Weighted clusters for a compass-type model on the frustrated bilayer honeycomb lattice, K = (−1, −1, −1)

Spins 1/2 with Pauli matrices σ = (X, Y, Z) sit on the infinite frustrated bilayer honeycomb lattice. Its 2D cell has four sites (A1 to A4), and A3(−1,0) is A3 shifted by (−1,0) cells. Each cell's 14 bonds form three symmetry classes:
class 1, K₁ = −1: x-bonds A1–A3, A1–A3(−1,0), A1–A3(0,−1), A2–A4, A2–A4(1,0), A2–A4(0,1) (in a layer, making separate nets)
class 2, K₂ = −1: y-bonds A1–A4, A2–A3 (rungs, making dimers)
class 3, K₃ = −1: z-bonds A1–A2, A1–A2(−1,0), A1–A2(0,−1), A3–A4, A3–A4(1,0), A3–A4(0,1) (diagonals between the layers, making separate nets)
H = Σ K σᵞᵢσᵞⱼ counts each bond once. Here γ is the bond's own axis. Bound the ground-state energy per site, e.

Bounds are rounded outwards (lower ones down, upper ones up). Unless stated otherwise, gaps and percentages come from the printed numbers.

Let k₁, k₂, k₃ be the means of ⟨σᵞσᵞ⟩ over each class. Then e = −1.5 k₁ − 0.5 k₂ − 1.5 k₃. A site's half of its bonds splits by axis into anticommuting sums, with norms (1.5, 0.5, 1.5) at A1. Their squares add, so e ≥ −√(1.5² + 0.5² + 1.5²) ≥ −2.1795.

Any state bounds e from above. These repeat a unit along the given cell vectors, perhaps with commuting or disjoint gates on top, so that interval arithmetic can evaluate them on the infinite lattice.
optimized unit | repeated by | e ≤
four unentangled spins | (1,0) (0,1) | −1.5 + 10⁻⁶
four spins with 14 commuting gates exp(−iθSᶻSᶻ), one a bond, in local axes | (1,0) (0,1) | −1.6609
one 16-site cluster | (2,0) (0,2) | −1.6281
one 12-site cluster joined by three 4-site gates | (1,1) (1,−2) | −1.6687

For Anderson's cluster bound, spread one cell's total couplings, −6 for k₁, −2 for k₂ and −6 for k₃, over the matching terms in a cluster, to make an operator W. Averaged over its symmetry copies, ⟨W⟩ = 4e in the ground state, so e ≥ λ/4 for its lowest eigenvalue λ. The weights can be tuned, and other terms added with weights that cancel over equivalent places, since neither changes that average. These are six of 45 clusters tried with tuned weights, each the best trade-off of bound and simplicity in its size range, except IV, picked as a weaker contrast:
I, A1 with four of its seven neighbours: A1, A4, A3(−1,0), A3(0,−1), A2
II, A1 with six of its seven neighbours: A1, A3, A4, A3(−1,0), A3(0,−1), A2(−1,0), A2(0,−1)
III, A1 with six of its seven neighbours and two further sites: A1, A3, A4, A3(−1,0), A3(0,−1), A2(−1,0), A2(0,−1), A1(−1,0), A1(0,−1)
IV, a class-3 bond with eight of its ten neighbours: A1, A2, A1(1,0), A1(0,1), A2(−1,0), A2(0,−1), A3(−1,0), A3(0,−1), A4(1,0), A4(0,1)
V, A1 with six of its seven neighbours and four further sites: A1, A3, A4, A3(−1,0), A3(0,−1), A2(−1,0), A2(0,−1), A1(1,−1), A1(−1,1), A4(1,−1), A4(−1,1)
VI, A1 with its seven neighbours and six further sites: A1, A3, A4, A2, A3(−1,0), A3(0,−1), A2(−1,0), A2(0,−1), A1(−1,0), A1(0,−1), A4(−1,0), A4(0,−1), A3(−1,−1), A2(−1,−1)

The table has certified lower bounds on e, with the number of free weights in brackets. The gap is from a row's best bound to the best trial state's energy, relative to that energy's magnitude, 1.6687.
cluster | sites | bonds by class | equal weights | tuned weights | added pair terms | added four-site terms | gap | seconds
I | 5 | 3+1+3 | −1.9800 | −1.9711 (2) | −1.9711 (6) | −1.9640 (12) | 18% | 0.1
II | 7 | 5+3+5 | −1.8647 | −1.8457 (5) | −1.8436 (24) | not run | 10% | 0.3
III | 9 | 7+3+7 | −1.8649 | −1.8197 (7) | −1.8014 (39) | not run | 8.0% | 1
IV | 10 | 4+4+5 | −2.1326 | −2.0988 (1) | −1.9111 (18) | not run | 15% | 1
V | 11 | 9+5+9 | −1.8221 | −1.7873 (10) | −1.7777 (60) | not run | 6.5% | 5
VI | 14 | 14+7+14 | −1.7736 | −1.7579 (10) | −1.7384 (60) | not run | 4.2% | 29
On VI, tuned weights close 15% of the gap from −1.7736 and added pair terms 19%. The 9 sites of III beat the 10 of IV by 0.1097.

Number the sites of VI from 1 to 14. Each row's terms share its weight evenly.
for | terms | equal weight | mean in a ground state of that W | tuned weight
k₁ | 1–2, 3–4 | −6/7 | 0.554 | −1
k₁ | 1–5, 1–6, 3–7, 3–8 | −12/7 | 0.542 | −3.1
k₁ | 5–9, 6–10, 7–11, 8–12 | −12/7 | 0.564 | −1.4
k₁ | 9–13, 10–13, 11–14, 12–14 | −12/7 | 0.563 | −0.5
k₂ | 1–3 | −2/7 | 0.133 | −0.8
k₂ | 2–4 | −2/7 | 0.381 | −0.1
k₂ | 5–7, 6–8 | −4/7 | 0.197 | −0.8
k₂ | 9–11, 10–12 | −4/7 | 0.194 | −0.3
k₂ | 13–14 | −2/7 | 0.195 | 0
k₃ | 1–4, 2–3 | −6/7 | 0.554 | −1
k₃ | 1–7, 1–8, 3–5, 3–6 | −12/7 | 0.542 | −3.1
k₃ | 5–11, 6–12, 7–9, 8–10 | −12/7 | 0.564 | −1.4
k₃ | 9–14, 10–14, 11–13, 12–13 | −12/7 | 0.563 | −0.5
Equal weights let k₂ be 0.133 on 1–3 but 0.381 on the equivalent 2–4. Tuning gives these two terms the weights −0.80 and −0.10, and both means become 0.188 in a mixture of the tuned W's lowest states. With these rounded weights, interval Cholesky factorization proves W ≥ −7.0335, so e ≥ −1.7584. The table's −1.7579 comes from a separate certificate, with the weights tuned to seven decimals.

That optimum still tells apart operators that the lattice makes equivalent. Added terms equalize the sets (a), (b) and (c) in turn, each the best of up to four tried, using twelve of the 50 further free weights.
set | added terms | mean just before its turn | weight
(a) | Z₁Z₉, Z₁Z₁₀, Z₃Z₁₁, Z₃Z₁₂ | 0.474 | −2.08
(a) | Z₂Z₅, Z₂Z₆, Z₄Z₇, Z₄Z₈ | 0.525 | 1.15
(a) | Z₅Z₆, Z₇Z₈ | 0.500 | 0.59
(a) | Z₅Z₁₃, Z₆Z₁₃, Z₇Z₁₄, Z₈Z₁₄ | 0.478 | 0.08
(a) | Z₉Z₁₀, Z₁₁Z₁₂ | 0.489 | 0.26
(b) | X₁X₉, X₁X₁₀, X₃X₁₁, X₃X₁₂ | 0.494 | −2.08
(b) | X₂X₅, X₂X₆, X₄X₇, X₄X₈ | 0.559 | 1.15
(b) | X₅X₆, X₇X₈ | 0.540 | 0.59
(b) | X₅X₁₃, X₆X₁₃, X₇X₁₄, X₈X₁₄ | 0.511 | 0.08
(b) | X₉X₁₀, X₁₁X₁₂ | 0.511 | 0.26
(c) | Y₁Y₉, Y₁Y₁₀, Y₃Y₁₁, Y₃Y₁₂ | −0.078 | −1.27
(c) | Y₂Y₅, Y₂Y₆, Y₄Y₇, Y₄Y₈ | −0.033 | 0.64
(c) | Y₅Y₆, Y₇Y₈ | −0.046 | 0.34
(c) | Y₅Y₁₃, Y₆Y₁₃, Y₇Y₁₄, Y₈Y₁₄ | −0.063 | 0.06
(c) | Y₉Y₁₀, Y₁₁Y₁₂ | −0.051 | 0.23
The 13 earlier weights are now −1.72, −3.39, −0.26, −0.63, −1.46, −0.02, −0.07, −0.38, −0.07, −1.72, −3.39, −0.26, −0.63. With this rounding, W ≥ −6.9641, so e ≥ −1.7411, a gain of 0.0173. With unrounded weights, the three steps bring 18%, 40% and 42% of the gain. The table's −1.7384 comes from a separate certificate, with all 60 free weights tuned to seven decimals.

The best lower bound is the table's entry for VI with added pair terms, whose certificate isn't printed. So −1.7384 ≤ e ≤ −1.6687, which is 0.1687 to 0.2384 below the unentangled state's −1.5. Diagonalizing 16 sites with periods (2,−2) (1,1) gives an uncertified −1.7249.
uncertified mean | optimum of cluster VI | best trial state | difference × coefficient in e
k₁ | 0.5485 | 0.8846 | −0.5042
k₂ | 0.1855 | 0.1693 | 0.0081
k₃ | 0.5485 | 0.1714 | 0.5657
The last column adds up to 0.0696, which differs from cluster VI's gap of 0.0697 owing to rounding.

Retuning cluster V, without added terms, at other values of K₂ gives these bounds, beside its uncertified means:
K₂ | e ≥ | k₁ | k₂ | k₃
−1.75 | −1.8841 | 0.53 | 0.33 | 0.53
−1.5 | −1.8457 | 0.54 | 0.28 | 0.54
−1.25 | −1.8135 | 0.56 | 0.23 | 0.56
−0.75 | −1.7671 | 0.57 | 0.14 | 0.57
−0.5 | −1.7527 | 0.58 | 0.09 | 0.58
0 | −1.7413 | 0.58 | 0.00 | 0.58
Used as a trial state at another K₂, the original ground state has energy e + (0.5 k₂)(K₂ + 1), which can't be below that row's bound. Since e ≤ −1.6687, K₂ = 0 gives k₂ ≥ (−1.7413 + 1.6687)/0.5 ≥ −0.146 and K₂ = −1.75 gives k₂ ≤ (−1.8841 + 1.6687)/(−0.375) ≤ 0.575.